A Jastrow factor for the transverse-field Ising model on an infinite decorated chain of three sites per cell

Each site has a spin ½ with Pauli matrices X, Y, Z, and a string is a product of these. H is the sum of h over all shifts of the site numbers by multiples of 3. Enclose the ground-state energy per cell, e₀, for
  (a) h = −Z₁Z₃ − Z₁Z₄ − Z₂Z₃ + Z₂Z₆ − 3X₁ − 3X₂ − 4X₃
  (b) h = −3Z₁Z₃ − Z₁Z₄ − Z₂Z₃ − 3Z₂Z₆ − X₁ − X₂ − 2X₃
  (c) h = −3Z₁Z₃ − 3Z₁Z₄ − 3Z₂Z₃ − 2Z₂Z₆ − 3X₁ − 5X₂ − 5X₃

Bounds are rounded outwards (lower ones down, upper ones up). Percentages come from the rounded numbers as printed.

(a) Call a bond broken if its ZZ term is positive, and let ψ be the product of a factor x for each broken bond. No off-diagonal element of H is positive, so the least value of Hψ/ψ is a lower bound (Barta). Flipping a spin multiplies ψ by x for each of its bonds that breaks, and by 1/x for each that heals. Divide the size of each ZZ coupling into shares for its first and second site. Then Hψ/ψ is a sum over sites of a field term, the coefficient of X times those factors, and a bond term, the shares of the broken bonds minus those of the others. Each site can be minimized separately. Take
bond | x | shares of its two sites
1–3 | 7/8 | 1/4, 3/4
1–4 | 6/7 | 1/2, 1/2
2–3 | 6/7 | 1/2, 1/2
2–6 | 6/7 | 1/2, 1/2
Each line names a site's bonds, up to shifts, and gives its field term plus its bond term for every pattern, in binary order with 1 for broken (00, 01, 10, 11 for two bonds):
  site 1 (1–4, 1–3, 1–4), x = (6/7, 7/8, 6/7), shares (1/2, 1/4, 1/2): −27/14 − 5/4, −21/8 − 1/4, −864/343 − 3/4, −24/7 + 1/4, −21/8 − 1/4, −343/96 + 3/4, −24/7 + 1/4, −14/3 + 5/4; least −41/12
  site 2 (2–3, 2–6), x = (6/7, 6/7), shares (1/2, 1/2): −108/49 − 1, −3, −3, −49/12 + 1; least −157/49
  site 3 (2–6, 1–3, 2–3), x = (6/7, 7/8, 6/7), shares (1/2, 3/4, 1/2): −18/7 − 7/4, −7/2 − 3/4, −1152/343 − 1/4, −32/7 + 3/4, −7/2 − 3/4, −343/72 + 1/4, −32/7 + 3/4, −56/9 + 7/4; least −325/72
So e₀ ≥ −41/12 − 157/49 − 325/72 ≥ −11.1347.

For an upper bound, take the state (unnormalized, with Z = 1 on ↑), repeated every three sites:
  6|↑↑↑⟩ + 6|↑↑↓⟩ + 5|↑↓↑⟩ + 7|↑↓↓⟩ + 7|↓↑↑⟩ + 5|↓↑↓⟩ + 6|↓↓↑⟩ + 6|↓↓↓⟩ on sites 2, 4 and 6, with ⟨X₂⟩ = ⟨X₄⟩ = 72/73, ⟨Z₂⟩ = ⟨Z₄⟩ = ⟨Z₆⟩ = 0, ⟨X₆⟩ = 71/73, ⟨Z₂Z₆⟩ = −12/73, ⟨Z₄Z₆⟩ = 12/73
A term's mean is the product of its parts' means in the blocks. This gives ⟨h⟩ = −12/73 − 12/73 − 3·(72/73) − 3·(72/73) − 4·(71/73) = −740/73 ≤ −10.1369.

Hence −11.1347 ≤ e₀ ≤ −10.1369, a gap of 9.8% of the trial energy's depth below the spectrum's mean (at 0). A ring of 12 sites gives −10.303 (uncertified).

(b) Take
bond | x | shares of its two sites
1–3 | 3/4 | 1, 2
1–4 | 3/5 | 1/2, 1/2
2–3 | 3/5 | 1/4, 3/4
2–6 | 1/2 | 5/4, 7/4
The site terms are
  site 1 (1–4, 1–3, 1–4), x = (3/5, 3/4, 3/5), shares (1/2, 1, 1/2): −27/100 − 2, −3/4 − 1, −12/25, −4/3 + 1, −3/4 − 1, −25/12, −4/3 + 1, −100/27 + 2; least −227/100
  site 2 (2–3, 2–6), x = (3/5, 1/2), shares (1/4, 5/4): −3/10 − 3/2, −6/5 + 1, −5/6 − 1, −10/3 + 3/2; least −11/6
  site 3 (2–6, 1–3, 2–3), x = (1/2, 3/4, 3/5), shares (7/4, 2, 3/4): −9/20 − 9/2, −5/4 − 3, −4/5 − 1/2, −20/9 + 1, −9/5 − 1, −5 + 1/2, −16/5 + 3, −80/9 + 9/2; least −99/20
So e₀ ≥ −227/100 − 11/6 − 99/20 = −679/75 ≥ −9.0534.

For an upper bound, take these blocks side by side, repeated every three sites:
  7|↑⟩ + |↓⟩ on site 1, with ⟨X₁⟩ = 7/25, ⟨Z₁⟩ = 24/25
  7|↑⟩ + |↓⟩ on site 2, with ⟨X₂⟩ = 7/25, ⟨Z₂⟩ = 24/25
  7|↑⟩ + |↓⟩ on site 3, with ⟨X₃⟩ = 7/25, ⟨Z₃⟩ = 24/25
This gives ⟨h⟩ = −3·(24/25)·(24/25) − (24/25)·(24/25) − (24/25)·(24/25) − 3·(24/25)·(24/25) − 7/25 − 7/25 − 2·(7/25) = −8.4928.

Hence −9.0534 ≤ e₀ ≤ −8.4928, a gap of 6.6% of the trial energy's depth below the spectrum's mean (at 0). A ring of 12 sites gives −8.517.

(c) Take
bond | x | shares of its two sites
1–3 | 3/4 | 1, 2
1–4 | 2/3 | 3/2, 3/2
2–3 | 3/4 | 5/4, 7/4
2–6 | 4/5 | 5/4, 3/4
The site terms are
  site 1 (1–4, 1–3, 1–4), x = (2/3, 3/4, 2/3), shares (3/2, 1, 3/2): −1 − 4, −9/4 − 1, −16/9 − 2, −4 + 1, −9/4 − 1, −81/16 + 2, −4 + 1, −9 + 4; least −5
  site 2 (2–3, 2–6), x = (3/4, 4/5), shares (5/4, 5/4): −3 − 5/2, −75/16, −16/3, −25/3 + 5/2; least −35/6
  site 3 (2–6, 1–3, 2–3), x = (4/5, 3/4, 3/4), shares (3/4, 2, 7/4): −9/4 − 9/2, −4 − 1, −4 − 1/2, −64/9 + 3, −225/64 − 3, −25/4 + 1/2, −25/4 + 1, −100/9 + 9/2; least −27/4
So e₀ ≥ −5 − 35/6 − 27/4 = −211/12 ≥ −17.5834.

For an upper bound, take these blocks side by side, repeated every three sites:
  |↑⟩ + 5|↓⟩ on site 1, with ⟨X₁⟩ = 5/13, ⟨Z₁⟩ = −12/13
  |↑⟩ + 2|↓⟩ on site 2, with ⟨X₂⟩ = 4/5, ⟨Z₂⟩ = −3/5
  |↑⟩ + 3|↓⟩ on site 3, with ⟨X₃⟩ = 3/5, ⟨Z₃⟩ = −4/5
This gives ⟨h⟩ = −3·(−12/13)·(−4/5) − 3·(−12/13)·(−12/13) − 3·(−3/5)·(−4/5) − 2·(−3/5)·(−4/5) − 3·(5/13) − 5·(4/5) − 5·(3/5) = −2590/169 ≤ −15.3254.

Hence −17.5834 ≤ e₀ ≤ −15.3254, a gap of 15% of the trial energy's depth below the spectrum's mean (at 0). A ring of 12 sites gives −15.619.